H₄³⁺ as a rhombus, lowest π state: a two-sided bound from Temple's inequality, with the next level bounded by Sturmians

An electron moves around these fixed nuclei, with positions (x, y, z) in bohr:
  1: charge 1 at (2.09, 0, 0)
  2: charge 1 at (−2.09, 0, 0)
  3: charge 1 at (0, 1.2, 0)
  4: charge 1 at (0, −1.2, 0)
E is the lowest level that is odd in z. In atomic units, without the constant repulsion between the nuclei, H = −∇²/2 + V, where V is the sum over the nuclei of −(charge)/(distance from the nucleus). The lowest such state is χ = z times a positive function, as it has no nodes beyond those that its symmetry forces. Since ∇²χ = 0, ∇²(χf) = χΔf, where Δf = ∇²f + 2∇χ·∇f/χ.
A variational calculation with many Gaussians gives E ≈ −1.0953 (computed). It guides the search, but the proof does not rely on it. The task is to bound E from both sides, without a basis set. Proved bounds are rounded outwards at each step, and the window comes from the printed bounds.

Let E₁ be the next level among states that are odd in z and even in x and y, as the lowest one is. On these states (H − E)(H − E₁) ≥ 0, as no level lies between. For a trial state with mean ⟨H⟩ < E₁ and variance σ² = ⟨H²⟩ − ⟨H⟩², that gives
  ⟨H⟩ − σ²/(E₁ − ⟨H⟩) ≤ E ≤ ⟨H⟩ (Temple's inequality).
E₁ may be replaced by a proved lower bound that is still above ⟨H⟩, but not by a variational estimate, which is too high. So first bound E₁ from below.

Let T = (k² − ∇²)/2. By the Birman–Schwinger principle, H has as many levels below −k²/2 as −kT⁻¹V has eigenvalues above k. For one nucleus of charge Z, that operator's eigenvalues are Z/n, and its eigenfunctions are the Sturmians of shell n, which are hydrogen-like orbitals that all have the exponent k. Keep the shells n ≤ N on each nucleus, and raise its other eigenvalues to Z/(N + 1). In the inner product ⟨f|T|g⟩, that gives
  −kT⁻¹V ≤ C + F,
where the number C is the sum of Z/(N + 1) over the nuclei, and F is the sum of Z(1/n − 1/(N + 1)) times the projection on each shell that is kept. F has finite rank, so its eigenvalues are those of a small matrix of the Sturmians' overlaps. These are polynomials times exponentials, such as (1 + kR) exp(−kR) for two 1s Sturmians a distance R apart. If C plus F's second largest eigenvalue on these states is at most k, then E₁ ≥ −k²/2. Each step tries one more shell on each group of nuclei, up to N = 3, and keeps the best if it gains enough. Here are the smallest such k, rounded up, as shells are added, where N is listed for the groups of nuclei {1, 2} and {3, 4}:
  N | size of the matrix | C | k | F's two largest eigenvalues | −k²/2, rounded down
  2, 2 | 2 | 1.333 | 1.44 | 0.283, 0.103 | −1.04
  3, 2 | 4 | 1.167 | 1.34 | 0.406, 0.169 | −0.90
  2, 3 | 4 | 1.167 | 1.31 | 0.445, 0.138 | −0.86 (kept)
  3, 3 | 6 | 1.000 | 1.18 | 0.604, 0.174 | −0.70 (kept)
At k = 1.18, the condition was verified in interval arithmetic, which proves E₁ ≥ −0.7.

Terms that are alike share a coefficient, and are written as sums:
  Σ is over all the nuclei
  Σ_A is over nuclei 1 and 2
  Σ_B is over nuclei 3 and 4
  Σ_K is over the pairs (1, 3), (1, 4), (2, 3) and (2, 4), 2.4 apart
  Σ_L is over the pair (3, 4), 2.4 apart
  Σ_T is over the triples (1, 3, 4) and (2, 3, 4)
Inside a sum, a, b and d are the electron's distances from the first, second and third nucleus. So |∇a| = 1 and Δa = 4/a, and c = ∇a·∇b is the cosine of the angle between the directions to the two nuclei. Also r² = x² + y² + z².

Now take ψ = χP, with P a combination of Slater-like functions, so that Hψ = χ(VP − ΔP/2). The variance is the mean square of Hψ/ψ − ⟨H⟩, the deviation of the local energy. The tables of regions show where that is large, but do not steer the search. Each round scans a fixed list of functions, with exponents and constants sized from the variational calculation, skipping any that are nearly combinations of those in use. Of the candidates that do not raise ⟨H⟩ too far, it keeps the one that gives the least σ². The others shown are sampled afterwards, favouring a low σ² or ⟨H⟩ but leaving out near-ties with the one kept. These rounds are only computed, and the last state is then treated rigorously.

Using the computed E, draw an exponent at random near 0.9√(−2E), and round it. Start with equal orbitals on all the nuclei, P = Σ(exp(−1.4a)).
Then ⟨H⟩ ≈ −1.01 and σ² ≈ 0.21. Temple's correction is about 0.21/0.31 ≈ 0.68.

Round 1. The variance comes from these regions:
  region | probability | share of σ² | mean deviation there
  within 1 of nucleus 1 or 2 | 6% | 44% | 1.0
  within 1 of nucleus 3 or 4 | 6% | 32% | 0.7
  in between | 81% | 23% | −0.11
  over 3 from every nucleus | 7% | 1% | −0.17
Some of the candidates have these Laplacians:
  f = Σ_B(a² exp(−4a)), Δf = Σ_B((10 − 32a + 16a²) exp(−4a)).
  f = exp(−1.4√(5 + r²)), Δf = (1.96r²/(5 + r²) + 1.4r²/((5 + r²)√(5 + r²)) − 7/√(5 + r²)) exp(−1.4√(5 + r²)).
  f = Σ_L(b² exp(−1.4a) + a² exp(−1.4b)), Δf = Σ_L((10 − 5.6b²/a + 1.96b² − 5.6bc) exp(−1.4a) + (10 − 5.6a²/b + 1.96a² − 5.6ac) exp(−1.4b)).
With the coefficients that minimize σ² for each of the 90 candidates, the results include:
  function | its coefficient | ⟨H⟩ | σ²
  Σ_B(a² exp(−4a)) | no gain (meaning under about 1%)
  exp(−1.4√(5 + r²)) | 40 | −1.0929 | 0.00474
  Σ_T((a + b + d) exp(−0.47a − 0.47b − 0.47d)) | 2.0 | −1.0828 | 0.00959
  Σ_L(b² exp(−1.4a) + a² exp(−1.4b)) | 0.12 | −1.0041 | 0.180
Keep exp(−1.4√(5 + r²)). Rounded, P = Σ(exp(−1.4a)) + 40 exp(−1.4√(5 + r²)).
Then ⟨H⟩ ≈ −1.093 and σ² ≈ 0.0047. Temple's correction is about 0.0047/0.39 ≈ 0.012.

Round 2. The variance comes from these regions:
  region | probability | share of σ² | mean deviation there
  within 1 of nucleus 1 or 2 | 2% | 27% | 0.03
  within 1 of nucleus 3 or 4 | 4% | 11% | −0.09
  in between | 83% | 59% | within ±0.005
  over 3 from every nucleus | 11% | 3% | 0.027
Some of the candidates have these Laplacians:
  f = Σ_K(exp(−0.7a − 0.7b)), Δf = Σ_K((−2.8/a − 2.8/b + 0.98(1 + c)) exp(−0.7a − 0.7b)).
  f = exp(−2√(5 + r²)), Δf = (4r²/(5 + r²) + 2r²/((5 + r²)√(5 + r²)) − 10/√(5 + r²)) exp(−2√(5 + r²)).
  f = z² exp(−1.4√(5 + r²))/(5 + r²), Δf = (6/(5 + r²) − 12.6z²/((5 + r²)√(5 + r²)) − 18z²/(5 + r²)² + 1.96r²z²/(5 + r²)² + 7r²z²/((5 + r²)²√(5 + r²)) + 8r²z²/(5 + r²)³) exp(−1.4√(5 + r²)).
  f = Σ_A(a² exp(−2a)), Δf = Σ_A((10 − 16a + 4a²) exp(−2a)).
With the coefficients that minimize σ² for each of the 89 candidates, the results include:
  function | its coefficient | ⟨H⟩ | σ²
  Σ_K(exp(−0.7a − 0.7b)) | 6.5 | −1.0948 | 0.00116
  exp(−2√(5 + r²)) | 18 | −1.0933 | 0.00455
  z² exp(−1.4√(5 + r²))/(5 + r²) | −18 | −1.0946 | 0.00227
  Σ_A(a² exp(−2a)) | 0.44 | −1.0930 | 0.00394
Keep Σ_K(exp(−0.7a − 0.7b)). Rounded, P = Σ(exp(−1.4a)) + 80 exp(−1.4√(5 + r²)) + 7 Σ_K(exp(−0.7a − 0.7b)).
Then ⟨H⟩ ≈ −1.0948 and σ² ≈ 0.0012. Temple's correction is about 0.0012/0.39 ≈ 0.0031.

Round 3. The variance comes from these regions:
  region | probability | share of σ² | mean deviation there
  within 1 of nucleus 1 or 2 | 2% | 37% | 0.11
  within 1 of nucleus 3 or 4 | 4% | 39% | −0.10
  in between | 84% | 23% | 0.001
  over 3 from every nucleus | 10% | 1% | 0.005
Some of the candidates have these Laplacians:
  f = Σ_A(exp(−4a)), Δf = Σ_A((16 − 16/a) exp(−4a)).
  f = Σ_A(exp(−1.4a)/(5 + a)), Δf = Σ_A((−5.6/(a(5 + a)) + 1.96/(5 + a) − 4/(a(5 + a)²) + 2.8/(5 + a)² + 2/(5 + a)³) exp(−1.4a)).
  f = Σ_B(exp(−2a)), Δf = Σ_B((4 − 8/a) exp(−2a)).
  f = exp(−2√(10 + r²)), Δf = (4r²/(10 + r²) + 2r²/((10 + r²)√(10 + r²)) − 10/√(10 + r²)) exp(−2√(10 + r²)).
  f = Σ_K(exp(−1.4a)/(2 + b)), Δf = Σ_K((−5.6/(a(2 + b)) + 1.96/(2 + b) − 4/(b(2 + b)²) + 2.8c/(2 + b)² + 2/(2 + b)³) exp(−1.4a)).
  f = Σ_L(exp(−1.12a − 0.28b) + exp(−0.28a − 1.12b)), Δf = Σ_L((−4.48/a − 1.12/b + 0.0784(17 + 8c)) exp(−1.12a − 0.28b) + (−1.12/a − 4.48/b + 0.0784(17 + 8c)) exp(−0.28a − 1.12b)).
With the coefficients that minimize σ² for each of the 88 candidates, the results include:
  function | its coefficient | ⟨H⟩ | σ²
  Σ_A(exp(−4a)) | −0.53 | −1.09490 | 8.42×10⁻⁴
  Σ_A(exp(−1.4a)/(5 + a)) | −4.0 | −1.09523 | 2.61×10⁻⁴
  Σ_B(exp(−2a)) | 2.7 | −1.09510 | 5.18×10⁻⁴
  exp(−2√(10 + r²)) | no gain
  Σ_K(exp(−1.4a)/(2 + b)) | −2.1 | −1.09524 | 2.33×10⁻⁴
  Σ_L(exp(−1.12a − 0.28b) + exp(−0.28a − 1.12b)) | 6.2 | −1.09518 | 2.04×10⁻⁴
Keep Σ_L(exp(−1.12a − 0.28b) + exp(−0.28a − 1.12b)). Rounded, P = Σ(exp(−1.4a)) + 170 exp(−1.4√(5 + r²)) + 17 Σ_K(exp(−0.7a − 0.7b)) + 6 Σ_L(exp(−1.12a − 0.28b) + exp(−0.28a − 1.12b)).
Then ⟨H⟩ ≈ −1.09518 and σ² ≈ 2.0×10⁻⁴. Temple's correction is about 2.0×10⁻⁴/0.40 ≈ 5.0×10⁻⁴.
One more round finds a smaller σ², but it is below the search's preset floor on σ², so that state is not kept, and the search stops.

For the last state kept, integration with interval arithmetic on boxes, with separate bounds at the nuclei and far away, gives −1.095221 ≤ ⟨H⟩ ≤ −1.095138 and σ² ≤ 2.07×10⁻⁴. Temple's correction is at most 2.07×10⁻⁴/0.395 ≤ 5.25×10⁻⁴, which proves −1.095746 ≤ E ≤ −1.095138, a window of 6.1×10⁻⁴.